Particular solutions in a notched heptagon

The vertices are A(0, 0), B(7, 0), C(5, 1), D(8, 4), E(8, 5), F(4, 7) and G(2, 7), anticlockwise. Enclose the lowest eigenvalues of the continuum −∇² with hard walls.

Bounds are rounded outwards (lower ones down, upper ones up), and the relative error ε is rounded up.

In polar coordinates about a corner, with θ = 0 on the next side and continuous across the polygon, write [ν] = J_ν(0.745r) sin νθ. If ν is a multiple of 180°/angle, this vanishes on both adjacent sides. The sum u of the terms below solves −∇²u = 0.745²u exactly, and is fitted to be small on the walls. Every fit starts from an accurate finite-element estimate of the level.

corner | angle | terms | r, θ at (4, 3.5) | value there
A | 74.05° | 0.08[2.431] | 5.315, 41.2° | 0.035
B | 26.57° | 0.48[6.776] | 4.610, −22.8° | −0.002
C | 288.43° | 0.6[0.624] + 0.97[1.248] + 0.72[1.872] − 0.02[2.496] + 0.75[3.120] − 1.28[3.744] | 2.693, 66.8° | 0.993
D | 135° | −1.31[4/3] + 0.29[8/3] | 4.031, 97.1° | −0.560
E | 116.57° | −1.26[1.544] − 1.54[3.088] | 4.272, 47.1° | −0.822
F | 153.43° | 1.11[1.173] − 0.18[2.346] + 0.38[3.519] | 3.500, 90.0° | 0.537
G | 105.95° | 1.67[1.699] + 0.09[3.398] | 4.031, 45.7° | 0.815

side | u at its midpoint, corner by corner | proved bound on its size along the side
AB | 0.0669 − 0.0101 + 0.6232 − 0.4679 − 0.1959 = 0.0162 | 0.017
BC | 0.0057 + 0.2753 + 0.3389 − 0.1946 − 0.4288 = −0.0035 | 0.0059
CD | 0.0099 + 1×10⁻⁵ − 0.2505 + 0.2558 − 0.0115 ≈ 0.0037 | 0.018
DE | −0.021 − 0.002 + 0.047 + 0.082 − 0.070 = 0.036 | 0.038
EF | −0.0139 − 0.0019 + 0.2733 − 0.5573 + 0.3127 = 0.0129 | 0.016
FG | 3×10⁻⁵ + 0.0548 + 0.0716 + 0.0795 − 0.1975 ≈ 0.0084 | 0.0086
GA | −0.0159 − 0.2248 + 0.2381 − 0.1655 + 0.1718 = 0.0037 | 0.013

On the disc of radius 2.45 about (4, 3.5), the angular mean of u is 0.996 J₀(0.745r), whose square integrates to 0.996²π×2.45²(J₀² + J₁²), with J₀ = 0.325 and J₁ = 0.582 at the rim. So ‖u‖ ≥ 2.88. Then ε = (wall maximum)√area/‖u‖ ≤ 0.038√38.5/2.88 ≤ 0.082, and Moler–Payne puts a level between 0.745²/(1 ± ε), in [0.512, 0.605]. It is λ₁, since finite elements prove λ₂ ≥ 1.16. Longer sums, with the wavenumber refitted, give:

terms | relative error ε | lower | upper | time
24 | 0.018 | 0.547 | 0.568 | 0.4 s
32 | 0.0067 | 0.5532 | 0.5608 | 0.5 s
40 | 0.0037 | 0.5549 | 0.5591 | 0.6 s
48 | 0.0019 | 0.5559 | 0.5581 | 0.7 s

With one corner left out and all 40 terms placed at the others, ε is 0.41 without C (ν = 0.624), 0.018 without F (ν = 1.173), 0.0052 without D (ν = 4/3), 0.0046 without B (ν = 6.776), 0.0046 without E (ν = 1.544), 0.0046 without G (ν = 1.699) and 0.0043 without A (ν = 2.431).

Higher levels are enclosed in the same way, and numbered by finite-element bounds on their neighbours.

level | the one before ≤ | the next ≥ | ε, 48 terms | enclosure
2 | 0.557 | 1.51 | 0.0025 | 1.1719 to 1.1779
3 | 1.18 | 2.07 | 0.0034 | 1.532 to 1.544
4 | 1.54 | 2.33 | 0.0030 | 2.104 to 2.118